Ranking nine arrangements of H₆⁴⁺ at R = 3 bohr

Two electrons (three for doublets and quartets) move in the continuum around fixed charges Z = 1, 1, 1, 1, 1 and 1. In atomic units Ĥ is the sum of h = −∇²/2 − ΣZ/r for each electron and the Coulomb energies among the electrons and among the centres. With R = 3, the shapes are:
(a) H(1), H(2), H(3), H(4), H(5) and H(6) lie on a line in that order, with spacing R (D∞h)
(b) H(1) and H(2) are the poles of a regular octahedron with every edge R, and H(3), H(4), H(5) and H(6) go round its equator (Oh)
(c) H(2), H(3), H(4), H(5) and H(6) go round a regular pentagon, at a distance R from H(1) at its centre (D5h)
(d) H(1) is the apex of a pentagonal pyramid with every edge R, and H(2), H(3), H(4), H(5) and H(6) go round its base (C5v)
(e) H(1), H(2), H(3), H(4), H(5) and H(6) go round a regular hexagon of side R (D6h, in the xy plane, with H(1) at (3.00, 0, 0))
(f) H(2) and H(3) are the poles of a trigonal bipyramid and H(4), H(5) and H(6) its equator, all at a distance R from H(1) at its centre (D3h)
(g) a right triangular prism with every edge R has H(1), H(2) and H(3) at its base, and H(4), H(5) and H(6) above them in that order (D3h)
(h) H(1), H(2) and H(3) are one row of a square grid of spacing R, and H(4), H(5) and H(6) lie beside them in that order (D2h, in the xy plane, with H(1) at (−1.50, −3.00, 0) and H(2) at (−1.50, 0, 0))
(i) H(1), H(2) and H(3) form an equilateral triangle of side 2R, and H(4), H(5) and H(6) are the midpoints of the sides opposite them, in that order (D3h)
How are their lowest singlets, triplets, doublets and quartets ordered?

Bounds are rounded outwards (lower ones down, upper ones up). Widths come from the printed bounds.

Each shape's own Coulomb energy, and certified bounds on its lowest one-electron levels, are:

shape | centres' energy | lower bounds on the levels of h
(a) | 5·1/3 + 4·1/6 + 3·1/9 + 2·1/12 + 1/15 = 2.9 | 1σg −1.6842, 1σu −1.5911, 2σg −1.4899
(b) | 12·1/3 + 3·1/4.243 ≈ 4.707 | 1a₁g −2.4279, 1t₁u −2.0448, 1eg −1.7753
(c) | 5·1/3 + 5·1/3.527 + 5·1/5.706 ≈ 3.961 | 1a₁′ −2.1876, 1e₁′ −1.8301, 2a₁′ −1.6710
(d) | 10·1/3 + 5·1/4.854 ≈ 4.363 | 1a₁ −2.2978, 1e₁ −1.9704, 2a₁ −1.8501
(e) | 6·1/3 + 6·1/5.196 + 3·1/6 ≈ 3.655 | 1a₁g −1.9090, 1e₁u −1.7879, 1e₂g −1.5880
(f) | 5·1/3 + 6·1/4.243 + 3·1/5.196 + 1/6 ≈ 3.825 | 1a₁′ −2.1752, 1a₂″ −1.7642, 1e′ −1.7277
(g) | 9·1/3 + 6·1/4.243 ≈ 4.414 | 1a₁′ −2.2891, 1a₂″ −2.0190, 1e′ −1.9383
(h) | 7·1/3 + 4·1/4.243 + 2·1/6 + 2·1/6.708 ≈ 3.908 | 1ag −2.1035, 1b₃u −1.8527, 1b₂u −1.8457
(i) | 9·1/3 + 3·1/5.196 + 3·1/6 ≈ 4.077 | 1a₁′ −2.2066, 1e′ −1.9202, 2e′ −1.6306

The electrons' repulsion is positive, so filling those levels gives a lower bound, called bare. Bazley's bound restores part of the repulsion, by the Cauchy–Schwarz inequality 1/r₁₂ ≥ (Q r₁₂ Q)⁻¹ on a set Q of orbital pairs. Correlated Gaussians give the upper bound. If that lies below Bazley's bound ρ on the next level of the same symmetry (or a later one, if several are treated together), their residual, weighted by the inverse kinetic energy, gives a third lower bound (Temple and Lehmann). The lowest singlet has no node and so is totally symmetric, while for other spins the lower bounds are taken over every symmetry and Gaussians are tried in the likeliest. The leading configurations' weights are uncertified. Energies below include the centres' own, unrounded. Each enclosure's width is divided by the difference between the table's highest and lowest upper bounds, and braces group chains of overlapping enclosures.

singlet | lowest found | bare | Bazley | best enclosure | width
(a) | ¹Σg⁺ (1σg)² 48% | −0.469 | −0.190 | [−0.188191, −0.187936] | 0.053%
(b) | ¹A₁g (1a₁g)² 94% | −0.149 | 0.286 | [0.2950896, 0.2951012] | 0.0024%
(c) | ¹A₁′ (1a₁′)² 84% | −0.415 | 0.055 | [0.0679847, 0.0680257] | 0.0085%
(d) | ¹A₁ (1a₁)² 89% | −0.233 | 0.203 | [0.2129386, 0.2129892] | 0.010%
(e) | ¹A₁g (1a₁g)² 83% | −0.164 | 0.116 | [0.1197725, 0.1198019] | 0.0061%
(f) | ¹A₁′ (1a₁′)² 85% | −0.526 | −0.031 | [−0.012706, −0.012491] | 0.045%
(g) | ¹A₁′ (1a₁′)² 93% | −0.164 | 0.236 | [0.2441188, 0.2441403] | 0.0045%
(h) | ¹Ag (1ag)² 86% | −0.300 | 0.098 | [0.108246, 0.108735] | 0.10%
(i) | ¹A₁′ (1a₁′)² 90% | −0.336 | 0.084 | [0.0947345, 0.0948335] | 0.020%

So (a) < (f) < (c) < (i) < (h) < (e) < (d) < (g) < (b), with (a) the lowest of these by at least 0.175230. Of 36 comparisons with the upper bounds, the bare bounds settle 3, Bazley's 36 and the best 36. Without the centres' energy the order is (b) < (g) < (d) < (i) < (c) < (f) < (h) < (e) < (a).

triplet | lowest found | bare | Bazley | best enclosure | width
(a) | ³Σu⁺ 1σg 1σu 87% | −0.376 | −0.184 | [−0.182138, −0.181979] | 0.021%
(b) | ³T₁u 1a₁g 1t₁u 98% | 0.234 | 0.563 | [0.5679095, 0.5679285] | 0.0025%
(c) | ³E₁′ 1a₁′ 1e₁′ 96% | −0.058 | 0.244 | [0.248098, 0.248203] | 0.014%
(d) | ³E₁ 1a₁ 1e₁ 97% | 0.095 | 0.400 | [0.405556, 0.405682] | 0.017%
(e) | ³E₁u 1a₁g 1e₁u 97% | −0.043 | 0.179 | [0.1823411, 0.1824047] | 0.0085%
(f) | ³A₂″ 1a₁′ 1a₂″ 97% | −0.115 | 0.194 | [0.203813, 0.203948] | 0.018%
(g) | ³A₂″ 1a₁′ 1a₂″ 98% | 0.106 | 0.406 | [0.4114250, 0.4114373] | 0.0016%
(h) | ³B₂u 1ag 1b₂u 96% | −0.049 | 0.222 | [0.228176, 0.228470] | 0.039%
(i) | ³E′ 1a₁′ 1e′ 96% | −0.050 | 0.257 | [0.262153, 0.262718] | 0.075%

So (a) < (e) < (f) < (h) < (c) < (i) < (d) < (g) < (b), with (a) the lowest of these by at least 0.3643201. Of 36 comparisons with the upper bounds, the bare bounds settle 11, Bazley's 36 and the best 36. Without the centres' energy the order is (b) < (g) < (d) < (i) < (c) < (h) < (f) < (e) < (a).

doublet | lowest found | bare | Bazley | best enclosure | width
(b) | ²T₁u | −2.194 | −1.050 | [−1.0439, −1.0293] | 10%
(c) | ²E₁′ | −2.245 | −1.171 | [−1.171, −1.1519] | 13%
(d) | ²E₁ | −2.203 | −1.123 | [−1.123, −1.1019] | 15%
(e) | ²E₁u | −1.952 | −1.152 | [−1.152, −1.1377] | 10%
(f) | ²A₂″ | −2.290 | −1.187 | [−1.187, −1.1570] | 21%
(g) | ²A₂″ | −2.183 | −1.116 | [−1.1046, −1.0936] | 7.7%
(h) | ²B₂u | −2.153 | −1.197 | [−1.197, −1.173] | 17%

No doublet was sought for (a) or (i). For the others {(h), (f), (c), (e)} < {(d), (g)} < (b). Within braces, (h) lies below (c) and (e); (f) lies below (e). Of 21 comparisons with the upper bounds, the bare bounds settle 0, Bazley's 17 and the best 17. Without the centres' energy the order is (b) < (g) < (d) < (c) < (h) < (f) < (e).

quartet | lowest found | bare | Bazley | best enclosure | width
(b) | ⁴T₁g | −1.811 | −0.823 | [−0.81527, −0.81096] | 1.4%
(c) | ⁴A₂′ | −1.888 | −1.033 | [−1.033, −1.0235] | 3.1%
(d) | ⁴A₂ | −1.876 | −0.974 | [−0.97162, −0.96222] | 3.0%
(e) | ⁴A₂g | −1.831 | −1.129 | [−1.12658, −1.12087] | 1.8%
(f) | ⁴E″ | −1.843 | −0.975 | [−0.975, −0.9568] | 5.9%
(g) | ⁴E″ | −1.833 | −0.912 | [−0.912, −0.8968] | 4.9%
(h) | ⁴B₁g | −1.895 | −1.066 | [−1.066, −1.0508] | 4.9%

No quartet was sought for (a) or (i). For the others (e) < (h) < (c) < {(f), (d)} < (g) < (b), with (e) the lowest of these by at least 0.05487. Of 21 comparisons with the upper bounds, the bare bounds settle 0, Bazley's 20 and the best 20. Without the centres' energy the order is (b) < {(d), (g)} < (c) < (h) < (f) < (e).